A trapped atom with Weyl spin–orbit coupling

A spin-½ particle in three continuum dimensions has H = ½p² + ½r² + 0.25σ·p, with Pauli matrices σ and ħ = m = 1. Enclose E, the lowest level of total angular momentum J = 1/2.

Bounds, including intermediate ones, are rounded outwards (lower ones down, upper ones up). Relative gaps and percentages come from the printed numbers.

The oscillator states (n, ℓ) in this sector have ℓ = 0 or 1, and energy 2n + ℓ + 3/2. The term in σ·p joins (n, 0) to (n, 1), with the squared element 0.0625(n + 3/2), and (n, 1) to (n + 1, 0), with 0.0625(n + 1). The sector is a chain with energies aᵢ and bonds bᵢ from i to i + 1:
i | n, ℓ | aᵢ | bᵢ²
0 | 0, 0 | 1.5 | 0.09375
1 | 0, 1 | 2.5 | 0.0625
2 | 1, 0 | 3.5 | 5/32
3 | 1, 1 | 4.5 | 0.125
4 | 2, 0 | 5.5 | 7/32
5 | 2, 1 | 6.5 | 0.1875
6 | 3, 0 | 7.5 | 9/32

Since H = ½(p + 0.25σ)² + ½r² − 0.09375, the diamagnetic inequality gives H ≥ 1.5 − 0.09375 = 45/32.

Cutting the chain gives upper bounds. For lower bounds, Cauchy–Schwarz trades each bond b of the tail for shifts −w and −b²/w of its two sites. If the tail then stays above ε, there are at most as many levels below ε as negative pivots dᵢ = aᵢ − ε − bᵢ²/dᵢ₊₁.

Keep 3 sites, with w alternating between 0.052 and 0.032 from b₂ on. Site 3 becomes 4.5 − 0.032 − (5/32)/0.052 ≥ 1.463192, and site 4 becomes 5.5 − 0.052 − 0.125/0.032 ≥ 1.541750. Every two sites these rise by 0.80 and 0.047. At ε = 1.411383:
  d₂ = 2.088617 − 0.052 ≈ 2.036617
  d₁ = 1.088617 − 0.0625/2.036617 ≈ 1.05792885
  d₀ = 0.088617 − 0.09375/1.05792885 ≈ 0.00000045
With no negative pivots, E ≥ 1.411383. The plain cut at ε = 1.411443 has
  d₂ = 2.088557
  d₁ = 1.088557 − 0.0625/2.088557 ≈ 1.05863203
  d₀ = 0.088557 − 0.09375/1.05863203 ≈ −0.00000068
With one negative pivot, E ≤ 1.411443.

Keep 5 sites, with w alternating between 0.044 and 0.032 from b₄ on. Site 5 becomes 6.5 − 0.032 − (7/32)/0.044 ≥ 1.4964090909, and site 6 becomes 7.5 − 0.044 − 0.1875/0.032 ≥ 1.5966250000. Every two sites these rise by 0.58 and 0.047. At ε = 1.4113844653:
  d₄ = 4.0886155347 − 0.044 ≈ 4.0446155
  d₃ = 3.0886155347 − 0.125/4.0446155 ≈ 3.05771025
  d₂ = 2.0886155347 − (5/32)/3.05771025 ≈ 2.0375152056
  d₁ = 1.0886155347 − 0.0625/2.0375152056 ≈ 1.057940916995
  d₀ = 0.0886155347 − 0.09375/1.057940916995 ≈ 0.000000000038
With no negative pivots, E ≥ 1.4113844653. The plain cut at ε = 1.4113844718 has
  d₄ = 4.0886155282
  d₃ = 3.0886155282 − 0.125/4.08861553 ≈ 3.0580428321
  d₂ = 2.0886155282 − (5/32)/3.0580428321 ≈ 2.037520756616
  d₁ = 1.0886155282 − 0.0625/2.037520756616 ≈ 1.0579409940648
  d₀ = 0.0886155282 − 0.09375/1.0579409940648 ≈ −0.0000000000062
With one negative pivot, E ≤ 1.4113844718.

In exact arithmetic, with gaps relative to the oscillator energy 1:
sites | first w | lower | upper | relative gap | seconds
1 | 0.089 | 1.410 | 1.501 | 0.091 | 0.03
2 | 0.032 | 1.4112 | 1.4137 | 0.0025 | 0.04
3 | 0.052 | 1.411383 | 1.411443 | 6.0e-5 | 0.04
4 | 0.032 | 1.41138444 | 1.41138506 | 6.2e-7 | 0.04
5 | 0.044 | 1.4113844653 | 1.4113844718 | 6.5e-9 | 0.04

The eigenstate's weights on sites 0 to 4 are about 0.92162, 0.07720, 0.00116, 1.9e-5 and 1.5e-7 (uncertified). Second-order perturbation theory from site 0 gives 1.5 − 0.09375/1 ≈ 1.40625, which is below the best lower bound by 0.51% of 1.

The lowest level at four values of J:
J | without σ·p | lower | upper
1/2 | 1.5 | 1.41138 | 1.41139
3/2 | 2.5 | 2.35929 | 2.35930
5/2 | 3.5 | 3.31125 | 3.31126
7/2 | 4.5 | 4.26643 | 4.26644
Of these, J = 1/2 is the lowest.